Density-matrix bounds for singlet germylene (GeH₂) as its Ge–H bonds stretch, (6e, 6o)

The model geometry, chosen for the singlet, is C2v, with these bond lengths in Å: each Ge–H 1.60. Angle: H1–Ge–H2 91°. From there Ge–H1 and Ge–H2 are set to r = 1.4, 1.6, 1.9, 2.3, 2.7, 3.2 and 4 Å, the pieces moving rigidly. At each point H is the Coulomb Hamiltonian of 6 electrons in the 6 natural orbitals of a ¹A₁ CASSCF/cc-pVDZ solution, with 14 inner orbitals (7 a₁, 1 a₂, 3 b₁, 3 b₂) kept full. This finite model is defined by its integrals in double precision, and its lower bounds say nothing about the continuum.

Orbitals at 1.6 Å (C2v labels; main atomic weights):
1 (a₁): σ(Ge–H); H 1s 48%, Ge 4s 35%
2 (b₂): σ(Ge–H); H 1s 58%, Ge 4p 41%
3 (a₁): on Ge; Ge 4s 49%, Ge 4p 46%
4 (b₁): Ge 4pπ
5 (b₂): σ*(Ge–H); Ge 4p 57%, H 1s 41%
6 (a₁): σ*(Ge–H); H 1s 45%, Ge 4p 36%

E(r) is H's lowest singlet eigenvalue, in millihartree (mEh) from −2076.443 hartree. The correlation energy will mean its depth below the restricted Hartree–Fock solution of H that is reached from Φ, the closed-shell determinant of these orbitals with most weight in that state. How do the lower bounds hold up along this path, and do MP2 or coupled cluster fall below them?

Energy bounds are rounded outwards (lower ones down, upper ones up), and MP2, CCSD and CCSD(T) energies towards E. The bounds' gaps, and the percentages that follow, come from the printed numbers.

⟨H⟩ is linear in the one- and two-electron density matrices (the moments), so its minimum under conditions that every state obeys is a lower bound, here certified in interval arithmetic. The minimizing moments are called the optimum. With annihilators a, occupations n = a†a and their total N, ⟨B†B⟩ ≥ 0 for any linear combination B of monomials aa (D), a†a† (Q) or a†a (G). For aaa (T1) or a†aa (T2), the three-electron terms cancel in ⟨B†B + BB†⟩ ≥ 0. The moments are spin-invariant, and obey the sum rules ⟨X(N − 6)⟩ = ⟨XS_z⟩ = 0 for X = 1 or a†a.

Full CI gives the trial state Ψ (¹A₁), which is numerically exact, so the gaps below are the lower bounds' own slack.
r | natural occupations | weight of Φ | correlation energy | E ≤
1.4 Å | 1.99 1.98 1.92 0.07 0.02 0.02 | 0.95 | 44.4 | −19.203
1.6 Å | 1.98 1.97 1.93 0.06 0.03 0.03 | 0.94 | 50.1 | −49.766
1.9 Å | 1.97 1.94 1.92 0.06 0.06 0.05 | 0.92 | 62.8 | −25.465
2.3 Å | 1.96 1.87 1.86 0.13 0.13 0.05 | 0.85 | 88.5 | 37.552
2.7 Å | 1.96 1.73 1.73 0.27 0.27 0.04 | 0.73 | 127 | 90.304
3.2 Å | 1.96 1.48 1.48 0.52 0.52 0.04 | 0.53 | 191 | 126.675
4 Å | 1.97 1.16 1.16 0.84 0.84 0.03 | 0.29 | 292 | 141.483

Lower bounds, with each gap as a share of the correlation energy:
r | DQ | DQG | DQG+T1 | DQG+T1+T2
1.4 Å | −49.9 (69%) | −22.86 (8.2%) | −19.842 (1.4%) | −19.216 (0.029%)
1.6 Å | −80.6 (62%) | −53.20 (6.9%) | −50.392 (1.2%) | −49.782 (0.032%)
1.9 Å | −64.4 (62%) | −29.22 (6.0%) | −26.200 (1.2%) | −25.495 (0.048%)
2.3 Å | −18.6 (63%) | 32.84 (5.3%) | 36.440 (1.3%) | 37.476 (0.086%)
2.7 Å | −6.6 (76%) | 84.38 (4.7%) | 88.600 (1.3%) | 90.104 (0.16%)
3.2 Å | −22.9 (78%) | 120.11 (3.4%) | 125.096 (0.83%) | 126.415 (0.14%)
4 Å | −32.7 (60%) | 137.95 (1.2%) | 141.203 (0.096%) | 141.429 (0.018%)
mean seconds | 0.03 | 0.04 | 0.08 | 0.3

Next is the DQG optimum, uncertified. An eigenvalue is the least value of a condition's mean square over B with coefficients of norm 1 (– if above −10⁻⁵).
r | DQG gap | largest difference from Ψ's occupations | T1 eigenvalue | T2 eigenvalue | gap closed by T1
1.4 Å | 3.657 | 0.0096 | −0.0047 | −0.0064 | 83%
1.6 Å | 3.434 | 0.0087 | −0.0058 | −0.0077 | 82%
1.9 Å | 3.755 | 0.0096 | −0.0082 | −0.011 | 80%
2.3 Å | 4.712 | 0.013 | −0.016 | −0.021 | 76%
2.7 Å | 5.924 | 0.015 | −0.027 | −0.039 | 71%
3.2 Å | 6.565 | 0.014 | −0.045 | −0.071 | 76%
4 Å | 3.533 | 0.035 | −0.062 | −0.10 | 92%

At 1.6 Å, Ψ has the leading weights |222000⟩ 0.940, |220200⟩ 0.030, |112011⟩ 0.0079 (digits are occupations of that point's natural orbitals, in order). The DQG optimum violates T2, for example on orbitals 1 [σ(Ge–H)] and 5, 6 [σ*(Ge–H)]. Take B₁ = a†₆↓a₅↑a₁↓ and B₂ = a†₅↓a₆↑a₁↓ (braces are anticommutators).
rounded mean of | Ψ | DQG
{B₁†, B₁} = n₁↓n₅↑(1−n₆↓) + (1−n₁↓)(1−n₅↑)n₆↓ = n₆↓ + n₁↓n₅↑ − n₁↓n₆↓ − n₅↑n₆↓ | 0.0110 | 0.0132
{B₂†, B₂} = n₁↓(1−n₅↓)n₆↑ + (1−n₁↓)n₅↓(1−n₆↑) | 0.0052 | 0.0007
{B₁†, B₂} = −[n₁↓ + (1−n₁↓)]a†₅↑a†₅↓a₆↓a₆↑ = −a†₅↑a†₅↓a₆↓a₆↑ | −0.0072 | −0.0067
In the last column the cross term's size exceeds the Cauchy–Schwarz limit √(0.0132×0.0007) = 0.0030. For B = B₁ + 2B₂, ⟨B†B + BB†⟩ = 0.0132 + 4×0.0007 − 4×0.0067 = −0.0108, against 0.0030 in Ψ. Alone, this 2×2 block gives E ≥ −52.78, closing 12% of the gap.

That optimum also violates T1, for example on orbitals 2 [σ(Ge–H)], 3 [on Ge] and 5, 6 [σ*(Ge–H)]. Take B₁ = a₃↓a₃↑a₂↑, B₂ = a₆↓a₆↑a₂↑ and B₃ = a₅↓a₅↑a₂↑.
rounded mean of | Ψ | DQG
{B₁†, B₁} = n₂↑n₃↑n₃↓ + (1−n₂↑)(1−n₃↑)(1−n₃↓) = 1 − n₂↑ − n₃↑ − n₃↓ + n₂↑n₃↑ + n₂↑n₃↓ + n₃↑n₃↓ | 0.9480 | 0.9544
{B₂†, B₂} = n₂↑n₆↑n₆↓ + (1−n₂↑)(1−n₆↑)(1−n₆↓) | 0.0093 | 0.0096
{B₃†, B₃} = n₂↑n₅↑n₅↓ + (1−n₂↑)(1−n₅↑)(1−n₅↓) | 0.0069 | 0.0044
{B₁†, B₂} = [n₂↑ + (1−n₂↑)]a†₃↑a†₃↓a₆↓a₆↑ = a†₃↑a†₃↓a₆↓a₆↑ | −0.0167 | −0.0044
{B₁†, B₃} = [n₂↑ + (1−n₂↑)]a†₃↑a†₃↓a₅↓a₅↑ = a†₃↑a†₃↓a₅↓a₅↑ | −0.0460 | −0.0690
{B₂†, B₃} = [n₂↑ + (1−n₂↑)]a†₆↑a†₆↓a₅↓a₅↑ = a†₆↑a†₆↓a₅↓a₅↑ | 0.0072 | 0.0067
For B = B₁ − 4B₂ + 9B₃, the last column gives ⟨B†B + BB†⟩ = 0.9544 + 16×0.0096 + 81×0.0044 + 8×0.0044 − 18×0.0690 − 72×0.0067 = −0.2248, against 0.4429 in Ψ. Alone, this 3×3 block gives E ≥ −52.88, closing 9.3% of the gap.

At 3.2 Å, where the DQG gap is largest in mEh, Ψ has the leading weights |222000⟩ 0.526, |211110⟩ 0.183, |220200⟩ 0.097. The DQG optimum violates T1, for example on orbitals 2, 3 [σ(Ge–H)] and 4 [σ*(Ge–H)]. Take B₁ = a₄↑a₂↓a₂↑ and B₂ = a₄↑a₃↓a₃↑.
rounded mean of | Ψ | DQG
{B₁†, B₁} = n₂↑n₂↓n₄↑ + (1−n₂↑)(1−n₂↓)(1−n₄↑) = 1 − n₂↑ − n₂↓ − n₄↑ + n₂↑n₂↓ + n₂↑n₄↑ + n₂↓n₄↑ | 0.197 | 0.195
{B₂†, B₂} = n₃↑n₃↓n₄↑ + (1−n₃↑)(1−n₃↓)(1−n₄↑) | 0.023 | 0.002
{B₁†, B₂} = [n₄↑ + (1−n₄↑)]a†₂↑a†₂↓a₃↓a₃↑ = a†₂↑a†₂↓a₃↓a₃↑ | 0.067 | 0.081
In the last column the cross term's size exceeds the Cauchy–Schwarz limit √(0.195×0.002) = 0.020. For B = B₁ − 2B₂, ⟨B†B + BB†⟩ = 0.195 + 4×0.002 − 4×0.081 = −0.121, against 0.021 in Ψ. Alone, this 2×2 block gives E ≥ 120.50, closing 5.9% of the gap.

That optimum also violates T2, for example on orbitals 2 [σ(Ge–H)] and 4, 5 [σ*(Ge–H)]. Take B₁ = a†₅↓a₄↑a₂↑ and B₂ = a†₄↓a₅↑a₂↑.
rounded mean of | Ψ | DQG
{B₁†, B₁} = n₂↑n₄↑(1−n₅↓) + (1−n₂↑)(1−n₄↑)n₅↓ = n₅↓ + n₂↑n₄↑ − n₂↑n₅↓ − n₄↑n₅↓ | 0.197 | 0.190
{B₂†, B₂} = n₂↑(1−n₄↓)n₅↑ + (1−n₂↑)n₄↓(1−n₅↑) | 0.023 | −0.001
{B₁†, B₂} = −[n₂↑ + (1−n₂↑)]a†₄↑a†₄↓a₅↓a₅↑ = −a†₄↑a†₄↓a₅↓a₅↑ | −0.067 | −0.076
The last column's −0.001 for B₂ is already impossible, and the cross term makes it worse. For B = B₁ + 2B₂, ⟨B†B + BB†⟩ = 0.190 − 4×0.001 − 4×0.076 = −0.118, against 0.021 in Ψ. Alone, this 2×2 block gives E ≥ 120.45, closing 5.2% of the gap.

At 4 Å, Ψ has the leading weights |222000⟩ 0.286, |211110⟩ 0.237, |220200⟩ 0.168. The DQG optimum violates T2, for example on orbitals 2 [σ(Ge–H)] and 4, 5 [σ*(Ge–H)]. Take B₁ = a†₅↓a₄↑a₂↑ and B₂ = a†₄↓a₅↑a₂↑.
rounded mean of | Ψ | DQG
{B₁†, B₁} = n₂↑n₄↑(1−n₅↓) + (1−n₂↑)(1−n₄↑)n₅↓ = n₅↓ + n₂↑n₄↑ − n₂↑n₅↓ − n₄↑n₅↓ | 0.341 | 0.250
{B₂†, B₂} = n₂↑(1−n₄↓)n₅↑ + (1−n₂↑)n₄↓(1−n₅↑) | 0.001 | −0.010
{B₁†, B₂} = −[n₂↑ + (1−n₂↑)]a†₄↑a†₄↓a₅↓a₅↑ = −a†₄↑a†₄↓a₅↓a₅↑ | −0.021 | −0.111
The last column's −0.010 for B₂ is already impossible, and the cross term makes it worse. For B = B₁ + 2B₂, ⟨B†B + BB†⟩ = 0.250 − 4×0.010 − 4×0.111 = −0.234, against 0.261 in Ψ. Alone, this 2×2 block, the better of two tried, gives E ≥ 138.14, closing 5.4% of the gap.

MP2, CCSD (iterated from the CISD amplitudes) and CCSD(T) are floating-point values for the same H, on the restricted Hartree–Fock solution that Φ relaxes to. A value below a lower bound is marked with the first rung that shows it. A – means that the method was not run, the reference being too poor, or did not converge. Unmarked values lie above E.
r | HOMO–LUMO gap (hartree) | MP2 | CCSD | CCSD(T)
1.4 Å | 0.46 | −1.9 | −19.119 | −19.162
1.6 Å | 0.46 | −29.8 | −49.658 | −49.710
1.9 Å | 0.45 | 0.7 | −25.308 | −25.383
2.3 Å | 0.42 | 77.1 | 37.724 | 37.599
2.7 Å | 0.35 | 149.9 | 89.96 < DQG+T1+T2 | 89.79 < DQG+T1+T2
3.2 Å | 0.26 | 216.1 | 121.1 < DQG+T1 | 121.0 < DQG+T1
4 Å | 0.17 | 250.3 | – | –
CCSD is below this H's exact energy at 2.7 Å and 3.2 Å, at 3.2 Å by at least 126.415 − 121.1 = 5.315 mEh (2.8% of the correlation energy). CCSD(T) is below this H's exact energy at 2.7 Å and 3.2 Å, at 3.2 Å by at least 126.415 − 121.0 = 5.415 mEh (2.8% of the correlation energy).

One point's lower bound and another's upper bound enclose E(4 Å) − E(1.6 Å), which the trial energies put at 191.249.
conditions | at least | at most | width over that
DQG | 137.95 − (−49.766) = 187.716 | 141.483 − (−53.20) = 194.683 | 3.6%
DQG+T1 | 141.203 − (−49.766) = 190.969 | 141.483 − (−50.392) = 191.875 | 0.47%
DQG+T1+T2 | 141.429 − (−49.766) = 191.195 | 141.483 − (−49.782) = 191.265 | 0.037%
DQG proves that 1.6 Å is the lowest of these points in this orbital space, whereas DQ cannot rule out 1.4 Å or 1.9 Å.